Bounds from closed walks for the Hubbard model of poly(p-phenylene vinylene)

An infinite chain of C8H6 units is modelled by one π orbital on each of the sites A, B, C, D, E, F, G, L (carbon). Each cell's bonds, with the far end's cell offset in brackets, are of four types:
  α: G–L, with t = 2.6
  β: A–B, A–F, C–D, D–E, with t = 2.4
  γ: B–C, E–F, with t = 2.4
  δ: D–G, L–A(1), with t = 2.2
Coordination numbers are 3 for A and D, and 2 for B, C, E, F, G and L.

  H = −Σ_bonds t T_ij + Σ_sites U d_i,

with T_ij = Σ_σ (c†_iσ c_jσ + h.c.), n_i = n_i↑ + n_i↓ and d_i = n_i↑ n_i↓. Here U = 4. Energies are in eV. There is n = 1 electron per site, and e is the ground-state energy per site. What do closed walks prove about e and ⟨d⟩?

Bounds are rounded outwards (lower ones down, upper ones up). Gaps come from the printed bounds, as does the percentage after “at least”, which is rounded down.

The Langer–Mattis bound. The lattice is bipartite, with A, C, E and G on one side and B, D, F and L on the other, so averaging over particle–hole conjugation makes every ⟨n_iσ⟩ = ½. Then b_iσ = (2n_i,−σ − 1)c_iσ has {b, b†} = 1 and ⟨{c, b†}⟩ = 0, so c and b obey Pauli's principle as two orbitals would. Since d = (c†b + b†c)/4 + n_σ/2, H is quadratic in them apart from U/4 per site, and a level ε of the hopping matrix gives the block [[ε, 0.5], [0.5, 0]] for each spin. Filling the negative levels gives
  e ≥ 1 − avg √(ε² + 1),
where avg is the mean over that matrix's spectrum. The Fermi sea in a staggered magnetic field ±Δ has ⟨d_i⟩ = ¼ − m_i², m_i being its staggered shift of ⟨n_i↑⟩. With |U|m² ≥ 2Δm − Δ²/|U|,
  e ≤ 1 + Δ²/4 − avg √(ε² + Δ²).

Let w count the walks of j steps to each site, weighted by the product of their t. Then Σw², averaged over the start, is M_2j = avg ε^2j.
  From A (and likewise D), by j:
    1: 2.4 on B, F; 2.2 on L(−1). Σw² = 16.36.
    2: 16.36 on A; 5.76 on C, E; 5.72 on G(−1). Σw² = 366.7232.
    3: 53.088 on B, F; 50.864 on L(−1); 27.648 on D; 12.584 on D(−1). Σw² ≈ 9146.6.
  From B (and likewise C, E and F), by j:
    1: 2.4 on A, C. Σw² = 11.52.
    2: 11.52 on B; 5.76 on D, F; 5.28 on L(−1). Σw² = 226.944.
    3: 53.088 on A; 41.472 on C; 27.648 on E; 13.728 on G(−1); 12.672 on G. Σw² = 5651.712.
  From G (and likewise L), by j:
    1: 2.6 on L; 2.2 on D. Σw² = 11.6.
    2: 11.6 on G; 5.72 on A(1); 5.28 on C, E. Σw² = 223.0352.
    3: 50.864 on D; 42.744 on L; 13.728 on B(1), F(1); 12.672 on B, F. Σw² ≈ 5112.3.
Carried on to j = 6, this gives M_2 = (2 × 16.36 + 4 × 11.52 + 2 × 11.6)/8 = 12.75, M_4 = (2 × 366.7232 + 4 × 226.944 + 2 × 223.0352)/8 = 260.9116, M_6 ≈ 6390.6, M_8 ≈ 168020, M_10 ≈ 4564700 and M_12 ≈ 126270000. Numbers marked ≈ are rounded from exact fractions, which the later steps use.

In x = ε², the square root has negative even derivatives and positive odd ones. So Gauss's quadrature overestimates its mean, and Radau's, with an extra node at x = 0, underestimates it.
  One Gauss node, at M_2: e ≥ 1 − √(12.75 + 1) ≥ −2.7081.
  One Radau node, at M_4/M_2 ≈ 20.4637 with weight M_2²/M_4 ≈ 0.623056, and Δ = 1: 1 + 0.25 − (0.376944) × 1 − (0.623056)√(20.4637 + 1) gives e ≤ −2.0134.
More nodes are zeros of the orthogonal polynomials P_(j+1) = εP_j − a_j P_(j−1), with a_j = 12.75, 983491/127500, ≈10.690, ≈4.2685, ≈9.4610, ≈5.7833. An equation with ≈ has rounded coefficients, and the nodes solve the exact one. Each sum is of weight × square root, and its bound is certified from unrounded values.
  Gauss, to M_6: x² − 31.154x + 136.3 ≈ 0 at 5.26475 and 25.88905; 0.63707 × 2.50295 + 0.36293 × 5.18547 ≈ 3.47652, so e ≥ −2.4766.
  Radau, to M_8, Δ = 0.58: x² − 35.422x + 223.65 ≈ 0 at 8.22239 and 27.19989; 0.14722 × 0.58000 + 0.55042 × 2.92554 + 0.30236 × 5.24750 ≈ 3.28230, so e ≤ −2.1982.
  Gauss, to M_10: x³ − 44.883x² + 518.39x − 1289.5 ≈ 0 at 3.42646, 13.42616 and 28.03067; 0.44173 × 2.10392 + 0.30211 × 3.79818 + 0.25616 × 5.38801 ≈ 3.45703, so e ≥ −2.4571.
  Radau, to M_12, Δ = 0.37: x³ − 50.667x² + 723.25x − 2583 ≈ 0 at 5.39002, 16.86930 and 28.40729; 0.07372 × 0.37000 + 0.48262 × 2.35094 + 0.21273 × 4.12386 + 0.23093 × 5.34268 ≈ 3.27294, so e ≤ −2.2387.
Walks of 16 steps give −2.4526 ≤ e ≤ −2.2491, and of 24 steps give −2.4509 ≤ e ≤ −2.2625, and of 32 steps give −2.4508 ≤ e ≤ −2.2655, in <0.1 s. By Radau's rule the lower formula is at most −2.4507.

Anderson's bound instead spreads one cell of H − μN over equivalent terms of an operator h on the sites B0 C0 D0 E0 G0 L0, numbered from 1, and takes its lowest level over all particle numbers. Sites are named by position, so B1 is site B of cell 1. The best weights, at μ = 2, round to
  h = −2.6 T_56 − 7.11 T_23 − 2.49 T_34 − 4.8 T_12 − 4.4 T_35 + 8 d_3 + 2.56 d_1 + 12.43 d_2 + 1.01 d_4 + 6.74 d_5 + 1.26 d_6 − 4 n_3 − 1.28 n_1 − 6.22 n_2 − 0.5 n_4 − 3.37 n_5 − 0.63 n_6.
With 0, 1, 2, … electrons the lowest levels are about 0.00, −14.31, −25.69, −30.71, −34.39, −35.78, −36.817, −35.77, −34.38, −30.70, −25.68, −14.30, 0.00. The proved minimum gives e ≥ [−36.8171 + 2 × 8]/8 ≥ −2.6022.
Below, U varies, and the best bounds' gap is relative to |upper bound|.
U | Langer–Mattis | cluster | upper bound | gap
1 | −3.0296 | −3.2504 | −3.0153 | 0.47%
2 | −2.8156 | −3.0207 | −2.7654 | 1.8%
4 | −2.4508 | −2.6022 | −2.2655 | 8.2%
8 | −1.9134 | −1.9266 | −1.4326 | 34%
16 | −1.2855 | −1.1311 | −0.7738 | 46%
The cluster is better at U = 16. At large U the two formulas tend to −25.5/|U| and −12.75/|U|.

At U = 4, a matrix-product state of bond dimension 100 improves the upper bound to −2.3801, so at least 61% of the gap between the two 32-step bounds lies on the upper side. Thus −2.4508 ≤ e ≤ −2.3801 eV. The lower bound comes from walks of 32 steps, by a separate certificate that is not shown. Since e is concave in U with slope ⟨d⟩, the chord to U = 8 gives ⟨d⟩ ≥ (−1.9134 + 2.3801)/4 ≥ 0.116, and that to U = 1 gives ⟨d⟩ ≤ (−2.3801 + 3.0296)/3 ≤ 0.217. Uncertified, the lower formula's slope is 0.164, and the best trial state has 0.193.